Quantum free energy of scalar vibrations on the checkerboard lattice at T = 1/4

The infinite checkerboard lattice has sites A and B in each cell (r₁,r₂). The bonds are A–A(1,0), A–B, A–B(1,0), A–B(0,−1), A–B(1,−1), B–B(0,1) and their translates, where a bare letter means cell 0. Each site has one displacement u, with mass 4 on A and 1 on B. Bonds have energy ½κ(u − u′)², with κ = 1 on every bond. With ħ and Boltzmann's constant 1, bound W, the excess of the quantum over the classical free energy per mode.

Bounds are rounded outwards (lower ones down, upper ones up), and the gaps between them come from the printed numbers.

W is the mean of g = T ln(sinh y/y), y = 2√x, over the eigenvalues x = ω² of D, the matrix of force constants with each row divided by the mass of its site. As a sum of T ln(1 + x/ν²) over Matsubara frequencies ν, g(x) has derivatives of alternating sign. The absolute entries of D map the site weights (1, 4) to (6, 36), at most 9 times as much, so x ≤ 9.

Site A has two springs to mass 4 and four springs to mass 1, so Dᵢᵢ = 3/2 and (D²)ᵢᵢ = (3/2)² + 2×1/16 + 4×1/4 = 27/8.
Site B has four springs to mass 4 and two springs to mass 1, so Dᵢᵢ = 6 and (D²)ᵢᵢ = 6² + 4×1/4 + 2×1 = 39.

For k = 0, 1, …, the moments mₖ = ⟨xᵏ⟩ begin 1, 15/4, 339/16, 4395/32, 240739/256, 3397825/512, 97936887/2048. The means of (9 − x)xᵏ begin 21/4, 201/16, 1707/32, 75701/256, 935477/512, 24384813/2048.

A Gauss, Radau or Lobatto rule replaces the spectrum by a few weighted nodes with the same moments up to order K, fixing none, one or both ends of x's range as nodes. The others are the roots of a polynomial that is orthogonal under the weight which vanishes at those ends. The rule integrates a Hermite interpolant of g, whose remainder has one sign, so rules with a node at 0 give lower bounds and the others upper bounds.
K = 1: Lobatto gives (7/12) g(0) + (5/12) g(9), so W ≥ 0.366.
   Gauss gives g(15/4), so W ≤ 0.457.
K = 2: Radau gives (38/113) g(0) + (75/113) g(113/20), so W ≥ 0.415.
   Radau gives (147/185) g(67/28) + (38/185) g(9) ≈ 0.252 + 0.181, so W ≤ 0.433.
K = 3: Lobatto gives 0.25461 g(0) + 0.62235 g(569/134) + (627/5096) g(9) ≈ 0 + 0.3130 + 0.1081, so W ≥ 0.4211.
   Gauss, from the roots of 32x² − 260x + 297, gives (24/43) g(11/8) + (19/43) g(27/4) ≈ 0.1103 + 0.3154, so W ≤ 0.4257.
K = 4: Radau, from the roots of 4752x² − 44300x + 76253, gives 0.1418 g(0) + 0.4816301 g(2.277871) + 0.37659186 g(7.0445196) ≈ 0 + 0.1466825 + 0.2773466, so W ≥ 0.42402.
   Radau, from the roots of 8784x² − 63404x + 62465, gives 0.503370 g(1.17717) + 0.443461 g(6.04095) + 0.053169 g(9) ≈ 0.086702 + 0.291580 + 0.046723, so W ≤ 0.42501.
K = 5: Lobatto, from the roots of 876432x² − 7238064x + 10104547, gives 0.09757 g(0) + 0.464530 g(1.77944) + 0.403719 g(6.47912) + 0.034184 g(9) ≈ 0 + 0.114813 + 0.279595 + 0.030040, so W ≥ 0.42444.
   Gauss, from the roots of 2075712x³ − 26586960x² + 92103368x − 67162485, gives 0.4346 g(0.9905) + 0.28984 g(4.4087) + 0.275554 g(7.40933) ≈ 0.06412 + 0.15007 + 0.21055, so W ≤ 0.42474.

Gaps are relative to the last row's midpoint, W ≈ 0.425, and K = 9 is skipped.
K | W ≥ | W ≤ | gap/W
6 | 0.424611 | 0.424687 | 0.018%
7 | 0.424626 | 0.424648 | 0.0052%
8 | 0.4246361 | 0.4246427 | 0.0016%
10 | 0.42463960 | 0.42464017 | 0.00013%
11 | 0.42463972 | 0.42463990 | 4.2×10⁻⁵%
These rules and 20 exact moments took 0.07 s. The Wigner–Kirkwood series begins 5/8 − 113/240 + 293/378 − 240739/151200 ≈ −0.6629, with growing terms from the second on. Over a range of T, K = 8 gives:
T | W ≥ | W ≤
1 | 0.149565 | 0.149566
1/2 | 0.269872 | 0.269873
1/4 | 0.424636 | 0.424643
1/8 | 0.57352 | 0.57380
1/16 | 0.6889 | 0.6903

Doubling the mass of every A changes the moments to 1, 27/8, 1267/64, 33399/256, 3675363/4096, …, and K = 11 then gives 0.37813359 ≤ W′ ≤ 0.37813373. The reduced isotopic partition-function ratio r per A has ln r = 2(W − W′)/T, so 0.3720479 ≤ ln r ≤ 0.3720505, where Bigeleisen and Mayer's first-order formula gives 0.500.